Rydberg blockade on a 12-site patch of the kagome lattice, at detuning Δ = 2

12 atoms sit on a triangular grid of spacing 1 (dots are empty):
 .   .   .   .   1   .
   .   .   2   .   3
 4   5   6   7   8   9
   .   .   .  10   .
 .   .   .  11  12   .
A radius of 1.9 blockades 24 pairs: 1–2, 1–3, 1–8, 2–5, 2–6, 2–7, 2–8, 3–7, 3–8, 3–9, 4–5, 5–6, 6–7, 6–10, 7–8, 7–10, 7–11, 8–9, 8–10, 8–12, 9–10, 10–11, 10–12, 11–12. No such pair may be doubly excited. In units of half the Rabi frequency, H = −Σ σˣᵢ − Δk on the allowed configurations, where k counts excited atoms and Δ = 2. Bound the lowest energy E₀.

Bounds, including those on Hψ/ψ, ⟨k⟩ and the cliques' levels, are rounded outwards (lower ones down, upper ones up). Widths come from the printed bounds.

Keeping the blockade only inside the cliques {1,3,8}, {2,6,7}, {4,5}, {9}, {10,11,12} enlarges the space, which can only lower the energy. Each clique is then a superatom whose drive grows as √size, with lowest level −(2 + √(4 + 4×3))/2 = −3, −(2 + √(4 + 4×2))/2 > −2.733 and −(2 + √(4 + 4×1))/2 > −2.415, so E₀ ≥ −3×3 − 2.733 − 2.415 = −14.148.

Off-diagonal elements are ≤ 0, so E₀ ≥ min Hψ/ψ for any ψ > 0 (Barta). The N(k) configurations with k excitations leave at most F(k) atoms free to be excited. Take ψ = 1.15ᵏ. Then Hψ/ψ (last column) is lowest for an excited set that leaves the most free:
k | N | such a set | its free atoms | F | −k/1.15 − 2k − 1.15F ≥
0 | 1 | {} | {1…12} | 12 | −13.8
1 | 12 | {4} | {1,2,3,6…12} | 10 | −14.37
2 | 42 | {1,4} | {6,7,9,10,11,12} | 6 | −12.64
3 | 55 | {1,4,9} | {6,7,11,12} | 4 | −13.21
4 | 26 | {1,4,6,9} | {11,12} | 2 | −13.78
5 | 4 | {1,4,6,9,11} | {} | 0 | −14.35
So this ψ gives E₀ ≥ −14.37. From above, ψ = 2.3ᵏ weights the rows by N×5.29ᵏ ≈ 1, 63.5, 1175, 8142, 20,361, 16,571. The unrounded weights give ⟨k⟩ ≥ 4.127, so E₀ ≤ −(2 + 2/2.3)⟨k⟩ ≤ −11.84.

Now let ψ be any function of k. Barta gives E₀ ≥ −13.69 if every ratio r(k) = ψ(k+1)/ψ(k) has F(k)r(k) ≤ 13.69 − 2k − k/r(k−1). Rounding each down:
  r(0) = 13.69/12 → 1.14
  r(1) = (13.69 − 2 − 1/1.14)/10 → 1.081
  r(2) = (13.69 − 4 − 2/1.081)/6 → 1.306
  r(3) = (13.69 − 6 − 3/1.306)/4 → 1.348
  r(4) = (13.69 − 8 − 4/1.348)/2 → 1.361
and finally 13.69 − 10 − 5/1.361 ≈ 0.016 ≥ 0. This is a tridiagonal eigenproblem with squared off-diagonals (k+1)F(k) = 12, 20, 18, 16, 10. Rayleigh's upper bound replaces F(k) by its mean (k+1)N(k+1)/N(k), giving 12, 2²×42/12 ≈ 14.0, 3²×55/42 ≈ 11.8, 4²×26/55 ≈ 7.56, 5²×4/26 ≈ 3.85.

Or each excited atom brings its own factor:
atoms | neighbours | factor | true occupation ≈
4 | 4: {5} | 1.41 | 0.70
1 | 1: {2,3,8} | 1.75 | 0.84
5 | 5: {2,4,6} | 1.3 | 0.12
9 | 9: {3,8,10} | 1.75 | 0.85
11 | 11: {7,10,12} | 1.24 | 0.13
12 | 12: {8,10,11} | 1.28 | 0.68
3 | 3: {1,7,8,9} | 0.63 | 0.002
6 | 6: {2,5,7,10} | 1.24 | 0.40
2 | 2: {1,5,6,7,8} | 0.63 | 0.004
7 | 7: {2,3,6,8,10,11} | 1.28 | 0.38
10 | 10: {6,7,8,9,11,12} | 0.63 | 0.0003
8 | 8: {1,2,3,7,9,10,12} | 0.32 | 0.001
Of the 140 configurations, none is worse than the first of these three:
  {1,5,7,9,12} excited, none free: −10 − 2/1.75 − 1/1.3 − 2/1.28 ≥ −13.475
  {2,3,4,10} excited, none free: −8 − 3/0.63 − 1/1.41 ≥ −13.472
  {1,4,6,9,11} excited, none free: −10 − 2/1.75 − 1/1.41 − 2/1.24 ≥ −13.465
So E₀ ≥ −13.475, against −14.37 with one factor.

Barta's and Rayleigh's bounds, each optimized separately, with parameters counted after symmetry and widths relative to the 2.6484 that driving provably gains below −10:
  ψ(k), from the two tridiagonal eigenvalues (5 parameters): [−13.6845, −11.8992], 67%
  a factor per excited atom (12 parameters): [−13.4675, −12.6017], 33%
  × a function of k (16 parameters): [−13.1679, −12.6038], 21%
  × a factor per free atom (27 parameters, 0.1 s): [−12.7634, −12.6428], 4.6%
  × pair factors at distance 2 in the blockade graph (50 parameters, 0.1 s): [−12.7024, −12.6448], 2.2%
  eigenvector (all 140 configurations): [−12.6485, −12.6484]

Eigenvectors also give E₀ ≥ −11.6428 at Δ = 1.75 and −13.6881 at 2.25. By concavity in Δ, the ground state's ⟨k⟩ lies between 4(12.6484 − 11.6428) = 4.0224 and 4(13.6881 − 12.6484) = 4.1588. So a measurement finds one of the 4 maximum independent sets with probability ≥ ⟨k⟩ − 4 ≥ 0.0224 (numerically 0.37).